Certifying the spin gap of a seven-site cluster with 10 bonds in the attractive Hubbard model

The seven sites have one orbital each, and the 10 bonds are 1–2–3–4, 5–6, 1–3, 1–5, 1–6, 2–6, 3–5 and 5–7. The Hamiltonian is H = −t Σ hᵢⱼ + U Σ nᵢ↑nᵢ↓, where hᵢⱼ = Σσ (c†ᵢσ cⱼσ + h.c.) hops along a bond. Here t = −1 and U = −4, so energies are in units of |t|.

For six electrons in this finite lattice model, E(S) is the lowest energy with total spin S. Which spin lies lowest, and by how much?

Bounds are rounded outwards (lower ones down, upper ones up). Gaps and percentages come from the rounded numbers.

The one-electron levels are −2.247, −1.383, −0.641, −0.555, 0.674, 0.802 and 3.350, so six free electrons close a shell below a gap of 0.086. Site by site, the frontier orbitals are (0.38, −0.40, 0.28, −0.44, 0.28, −0.40, −0.44) at −0.641 and (0, 0.52, 0.23, −0.42, −0.23, −0.52, 0.42) at −0.555. Lieb's theorem for attraction gives a singlet ground state, but not the size of the gap.

S | multiplets | free electrons | E(S) ≤ (numerical eigenvector)
0 | 490 | −8.54 | −16.500
1 | 588 | −8.46 | −14.393
2 | 140 | −6.40 | −9.707
3 | 7 | −3.35 | −3.350

The trial states suggest Δ = E(1) − E(0) ≈ 2.107, but a positive lower bound on Δ needs a lower bound on E(1) above −16.500. We minimize ⟨H⟩ over moments for which ⟨A†B⟩ is a positive semidefinite matrix, and verify the dual solution in interval arithmetic. The sector enters as ⟨A†Z⟩ = 0 for Z = Σnᵢ − 6 and the total Sᶻ − S and S⁺, which annihilate a multiplet's top state. Moments are averaged over the symmetry (2↔6, 3↔5, 4↔7). Rung 0 draws A and B from 1, cᵢσ, nᵢ, nᵢ↑nᵢ↓, cᵢ↑cᵢ↓ and the spins Sᵢ, and each later rung adds a family, all together with adjoints, spin-rotated images and i ↔ j.

rung | added | moments | seconds | E(0) ≥ | E(1) ≥ | Δ ≥ | Δ ≤
0 | – | 89 and 159 | 0.1 | −20.542 | −16.456 | 0.044 | 6.149
1 | nᵢ↓cᵢ↑ on the 7 sites | 122 and 225 | 0.1 | −17.216 | −14.858 | 1.642 | 2.823
2 | c†ⱼ↓cᵢ↑cᵢ↓ on the 10 bonds | 294 and 567 | 0.4 | −17.095 | −14.677 | 1.823 | 2.702
3 | nᵢcⱼ↑ on the 10 bonds | 528 and 1027 | 1.1 | −16.664 | −14.499 | 2.001 | 2.271
4 | c†c and cc on all 21 pairs (the D, Q and G conditions) | 767 and 1711 | 5.3 | −16.594 | −14.443 | 2.057 | 2.201
5 | c†ₖ↓cᵢ↑cᵢ↓ on the 8 pairs i, k two bonds apart | 993 and 2170 | 8.6 | −16.574 | −14.429 | 2.071 | 2.181
6 | nᵢcₖ↑ on the 8 pairs i, k two bonds apart | 1177 and 2550 | 11 | −16.562 | −14.422 | 2.078 | 2.169
7 | Sᶻᵢcⱼ↑ + S⁻ᵢcⱼ↓ on the 10 bonds | 1574 and 3441 | 23 | −16.545 | −14.412 | 2.088 | 2.152

Rung 0 is the first to prove Δ > 0, and the last bracket is 3.0% as wide as the expected gap. For the other spins, rung 0 without the condition on S⁺ gives E(S) ≥ −10.400 for all S ≥ 2. So the ground state is a singlet, and these bounds put every other spin at least 2.088 higher. Here the sectors are small enough for verified Cholesky factorizations of H − E. With the numerical eigenvectors they give −16.5008 ≤ E(0) ≤ −16.5007 and −14.3935 ≤ E(1) ≤ −14.3934, so 2.1072 ≤ Δ ≤ 2.1074. The differences of each rung's two lower bounds, 2.358, 2.418, 2.165, 2.151, 2.145, 2.140 and 2.133 from rung 1 on, are only estimates. At rung 5, a rotation-invariant mixture with only ⟨S²⟩ ≥ 2 has 993 moments and gives E(1) ≥ −15.637, a loss of 1.208. Keeping Sᶻ = 1 but dropping the condition on S⁺ gives −14.429, with no loss at these digits.

Some uncertified moments at rung 7, beside the symmetry-averaged trial states', are:

moment | S = 0, optimum | S = 0, trial | S = 1, optimum | S = 1, trial
⟨Sᶻ₁⟩ | 0.000 | 0.000 | 0.080 | 0.077
⟨Sᶻ₂⟩ | 0.000 | 0.000 | 0.190 | 0.192
⟨Sᶻ₃⟩ | 0.000 | 0.000 | 0.159 | 0.161
⟨Sᶻ₄⟩ | 0.000 | 0.000 | 0.111 | 0.109
⟨h₁₂⟩ | −0.712 | −0.712 | −0.768 | −0.774
⟨h₁₃⟩ | −0.717 | −0.719 | −0.737 | −0.739
⟨h₂₃⟩ | −0.655 | −0.660 | −0.638 | −0.639
⟨h₂₆⟩ | −0.559 | −0.564 | −0.817 | −0.819
⟨h₃₄⟩ | −0.865 | −0.853 | −0.953 | −0.950
⟨h₃₅⟩ | −0.552 | −0.550 | −0.576 | −0.579
electrons per orbital at −1.383 | 1.777 | 1.773 | 1.857 | 1.860
electrons per orbital at −0.641 | 1.053 | 1.047 | 1.003 | 1.006
electrons per orbital at −0.555 | 0.815 | 0.814 | 0.956 | 0.953
electrons per orbital at 0.674 | 0.244 | 0.251 | 0.114 | 0.111

For other values of U the first rungs give these lower bounds on Δ.

U | E(0) ≤ | E(1) ≤ | difference | rung 1 | rung 2 | rung 3 | rung 4 | rung 5 | rung 6
−8 | −26.793 | −21.603 | 5.190 | 4.408 | 4.713 | 5.008 | 5.074 | 5.103 | 5.119
−2 | −12.071 | −11.173 | 0.898 | 0.704 | 0.779 | 0.856 | 0.883 | 0.889 | 0.890
1 | −7.359 | −7.366 | −0.007 | −0.097 | −0.060 | −0.030 | −0.013 | −0.012 | −0.011
2 | −6.474 | −6.496 | −0.022 | −0.344 | −0.229 | −0.125 | −0.053 | −0.048 | −0.045
4 | −5.316 | −5.344 | −0.028 | −0.815 | −0.645 | −0.385 | −0.171 | −0.159 | −0.150
8 | −4.277 | −4.331 | −0.054 | −1.238 | −1.111 | −0.620 | −0.367 | −0.344 | −0.324
16 | −3.618 | −3.754 | −0.136 | −1.460 | −1.392 | −0.642 | −0.483 | −0.455 | −0.431